Density-matrix bounds for isocyanogen (CNCN) as the orbital space grows

The model geometry is linear, with these bond lengths in Å: C1–N1 1.16; C1–N2 1.31; C2–N2 1.19. H(M) is the Coulomb Hamiltonian of 6 electrons in the 3 highest filled orbitals of restricted Hartree–Fock/cc-pVDZ and the first M − 3 of their MP2 natural virtual orbitals, with 10 inner orbitals (8 a₁, 1 b₁, 1 b₂) kept full. This finite model is defined by its integrals in double precision, and its lower bounds say nothing about the continuum.

Orbitals (C2v labels; main atomic weights; outer means beyond the valence shells):
1 (a₁): σ on C2; C2 2s 49%, C2 2p 44%
2 (b₁), 3 (b₂): π(C1–N1, C2–N2); N1 2p 45%, C1 2p 24%, N2 2p 18%
4 (b₁), 5 (b₂): π*(C1–N1); N1 2p 43%, C1 2p 42%
6 (b₁), 7 (b₂): π*(C2–N2); C2 2p 57%, N2 2p 27%
8 (a₁): outer σ
9 (a₁): partly outer σ
10 (b₁), 11 (b₂): outer π
12 (a₁): σ*(C1–N1, C1–N2); C1 2s 45%, N2 2s 12%, non-valence 25%
13 (a₁), 14 (a₂): outer N1 dδ

E(M) is its lowest singlet eigenvalue, in millihartree (mEh) from the Hartree–Fock determinant Φ, at −184.5740 hartree. How tight are the lower bounds at M = 5, 7, 8, 9, 11, 12 and 14, and does a bound for one space hold in the next?

Energy bounds are rounded outwards (lower ones down, upper ones up), and the tabulated MP2, CCSD and CCSD(T) energies towards E. The gaps and percentages that follow come from the printed numbers.

⟨H⟩ is linear in the one- and two-electron density matrices (the moments), so its minimum under conditions that every state obeys is a lower bound, here certified in interval arithmetic. The minimizing moments are called the optimum. With annihilators a, occupations n = a†a and their total N, ⟨B†B⟩ ≥ 0 for any linear combination B of monomials aa (D), a†a† (Q) or a†a (G). For aaa (T1) or a†aa (T2), the three-electron terms cancel in ⟨B†B + BB†⟩ ≥ 0. The moments are spin-invariant, and obey the sum rules ⟨X(N − 6)⟩ = ⟨XS_z⟩ = 0 for X = 1 or a†a.

The MP2 occupations of orbitals 4 to 14 are 0.032, 0.032, 0.012, 0.012, 0.0072, 0.0028, 0.0020, 0.0020, 0.0014, 0.0013, 0.0013. Full CI gives the trial states Ψ, which are numerically exact.
M | determinants | totally symmetric singlet functions | distinct moments | E ≤
5 | C(5,3)² = 100 | 18 | 70 | −51.609
7 | C(7,3)² = 1,225 | 149 | 239 | −76.031
8 | C(8,3)² = 3,136 | 326 | 337 | −88.595
9 | C(9,3)² = 7,056 | 678 | 504 | −92.386
11 | C(11,3)² = 27,225 | 2,371 | 1,081 | −100.252
12 | C(12,3)² = 48,400 | 4,066 | 1,482 | −101.613
14 | C(14,3)² = 132,496 | 10,536 | 2,617 | −106.50

Lower bounds, each with its gap over the correlation energy −E(M) and its seconds (– was not run):
M | DQ | DQG | DQG+T1 | DQG+T1+T2
5 | −187.0 (262%, 0.02) | −52.897 (2.5%, 0.05) | −52.682 (2.1%, 0.06) | −51.971 (0.70%, 0.2)
7 | −755 (893%, 0.05) | −90.17 (19%, 0.09) | −80.75 (6.2%, 0.2) | −76.663 (0.83%, 0.9)
8 | −802 (805%, 0.07) | −101.24 (14%, 0.1) | −95.27 (7.5%, 0.3) | −89.291 (0.79%, 1.8)
9 | −813 (780%, 0.1) | −105.47 (14%, 0.2) | −99.87 (8.1%, 0.6) | −93.114 (0.79%, 4.5)
11 | −904 (802%, 0.7) | −111.93 (12%, 1.1) | −107.44 (7.2%, 2.7) | −100.864 (0.61%, 25)
12 | −905 (791%, 1.9) | −113.50 (12%, 2.5) | −109.37 (7.6%, 5.9) | −102.250 (0.63%, 70)
14 | −906 (751%, 7.6) | −119.00 (12%, 11) | −115.12 (8.1%, 25) | –

At M = 5 (moments are uncertified), the DQG optimum violates T1, for example on orbitals 2, 3 [π(C1–N1, C2–N2)] and 4, 5 [π*(C1–N1)]. Take B₁ = a₅↓a₅↑a₂↑ and B₂ = a₅↑a₄↑a₃↓ (braces are anticommutators).
rounded mean of | Ψ | DQG
{B₁†, B₁} = n₂↑n₅↑n₅↓ + (1−n₂↑)(1−n₅↑)(1−n₅↓) = 1 − n₂↑ − n₅↑ − n₅↓ + n₂↑n₅↑ + n₂↑n₅↓ + n₅↑n₅↓ | 0.02275 | 0.02474
{B₂†, B₂} = n₃↓n₄↑n₅↑ + (1−n₃↓)(1−n₄↑)(1−n₅↑) | 0.00669 | 0.00663
{B₁†, B₂} = −[n₅↑ + (1−n₅↑)]a†₂↑a†₅↓a₄↑a₃↓ = −a†₂↑a†₅↓a₄↑a₃↓ | 0.01232 | 0.01318
In the last column the cross term's size exceeds the Cauchy–Schwarz limit √(0.02474×0.00663) = 0.01281. For B = B₁ − 2B₂, ⟨B†B + BB†⟩ = 0.02474 + 4×0.00663 − 4×0.01318 = −0.00146, against 0.00023 in Ψ. Alone, this 2×2 block gives E ≥ −52.807, closing 7.0% of the gap.

At M = 5, the DQG optimum violates T2, for example on orbitals 2, 3 [π(C1–N1, C2–N2)] and 4, 5 [π*(C1–N1)]. Take B₁ = a†₄↓a₅↓a₅↑ and B₂ = a†₂↓a₅↓a₃↑.
rounded mean of | Ψ | DQG
{B₁†, B₁} = (1−n₄↓)n₅↑n₅↓ + n₄↓(1−n₅↑)(1−n₅↓) = n₄↓ − n₄↓n₅↑ − n₄↓n₅↓ + n₅↑n₅↓ | 0.02312 | 0.02475
{B₂†, B₂} = (1−n₂↓)n₃↑n₅↓ + n₂↓(1−n₃↑)(1−n₅↓) | 0.00702 | 0.00661
{B₁†, B₂} = [n₅↓ + (1−n₅↓)]a†₂↓a†₅↑a₄↓a₃↑ = a†₂↓a†₅↑a₄↓a₃↑ | −0.01232 | −0.01318
In the last column the cross term's size exceeds the Cauchy–Schwarz limit √(0.02475×0.00661) = 0.01279. For B = B₁ + 2B₂, ⟨B†B + BB†⟩ = 0.02475 + 4×0.00661 − 4×0.01318 = −0.00153, against 0.00192 in Ψ. Alone, this 2×2 block gives E ≥ −52.886, closing 0.9% of the gap.

At M = 7, the DQG optimum violates T1, for example on orbitals 2 [π(C1–N1, C2–N2)], 4 [π*(C1–N1)] and 6 [π*(C2–N2)]. Take B₁ = a₆↑a₄↓a₄↑ and B₂ = a₆↑a₂↓a₂↑.
rounded mean of | Ψ | DQG
{B₁†, B₁} = n₄↑n₄↓n₆↑ + (1−n₄↑)(1−n₄↓)(1−n₆↑) = 1 − n₄↑ − n₄↓ − n₆↑ + n₄↑n₄↓ + n₄↑n₆↑ + n₄↓n₆↑ | 0.958 | 0.967
{B₂†, B₂} = n₂↑n₂↓n₆↑ + (1−n₂↑)(1−n₂↓)(1−n₆↑) | 0.020 | 0.008
{B₁†, B₂} = [n₆↑ + (1−n₆↑)]a†₄↑a†₄↓a₂↓a₂↑ = a†₄↑a†₄↓a₂↓a₂↑ | −0.103 | −0.119
In the last column the cross term's size exceeds the Cauchy–Schwarz limit √(0.967×0.008) = 0.088. For B = B₁ + 6B₂, ⟨B†B + BB†⟩ = 0.967 + 36×0.008 − 12×0.119 = −0.173, against 0.442 in Ψ. Alone, this 2×2 block gives E ≥ −89.92, closing 1.8% of the gap.

At M = 7, the DQG optimum violates T2, for example on orbitals 1 [σ on C2], 2 [π(C1–N1, C2–N2)] and 4 [π*(C1–N1)]. Take B₁ = a†₁↓a₄↓a₄↑ and B₂ = a†₁↓a₂↓a₂↑.
rounded mean of | Ψ | DQG
{B₁†, B₁} = (1−n₁↓)n₄↑n₄↓ + n₁↓(1−n₄↑)(1−n₄↓) = n₁↓ − n₁↓n₄↑ − n₁↓n₄↓ + n₄↑n₄↓ | 0.950 | 0.971
{B₂†, B₂} = (1−n₁↓)n₂↑n₂↓ + n₁↓(1−n₂↑)(1−n₂↓) | 0.032 | 0.009
{B₁†, B₂} = [(1−n₁↓) + n₁↓]a†₄↑a†₄↓a₂↓a₂↑ = a†₄↑a†₄↓a₂↓a₂↑ | −0.103 | −0.119
In the last column the cross term's size exceeds the Cauchy–Schwarz limit √(0.971×0.009) = 0.093. For B = B₁ + 6B₂, ⟨B†B + BB†⟩ = 0.971 + 36×0.009 − 12×0.119 = −0.133, against 0.866 in Ψ. Alone, this 2×2 block gives E ≥ −90.13, closing 0.3% of the gap.

The best bounds enclose the fall in E at each step. The last two columns name the first trial state that lies below the smaller space's lower bound.
step | at least | at most | undercuts DQG | undercuts DQ
5 → 7 | −51.971 − (−76.031) = 24.06 | −51.609 − (−76.663) = 25.054 | M = 7 | none here
7 → 8 | −76.663 − (−88.595) = 11.932 | −76.031 − (−89.291) = 13.26 | M = 9 | none here
8 → 9 | −89.291 − (−92.386) = 3.095 | −88.595 − (−93.114) = 4.519 | M = 12 | none here
9 → 11 | −93.114 − (−100.252) = 7.138 | −92.386 − (−100.864) = 8.478 | M = 14 | none here
11 → 12 | −100.864 − (−101.613) = 0.749 | −100.252 − (−102.250) = 1.998 | none here | none here
12 → 14 | −102.250 − (−106.50) = 4.25 | −101.613 − (−115.12) = 13.507 | none here | none here
So a bound does not carry over: the best one for M = 5, 7, 8, 9, 11 or 12 is provably false in the next space.

Floating-point approximations, and the side of E(M) on which the bounds put them:
M | MP2 | CCSD | CCSD(T)
5 | −43.6 above | −51.12 above | −51.29 above
7 | −60.5 above | −74.39 above | −75.66 above
8 | −71.3 above | −86.60 above | −88.25 above
9 | −74.9 above | −90.3 above | −92.01 above
11 | −81.1 above | −97.8 above | −99.83 above
12 | −82.4 above | −99.2 above | −101.19 above
14 | −87.5 above | −104.0 above | −106.08 above
With all 43 virtual orbitals, MP2 gives −109.4.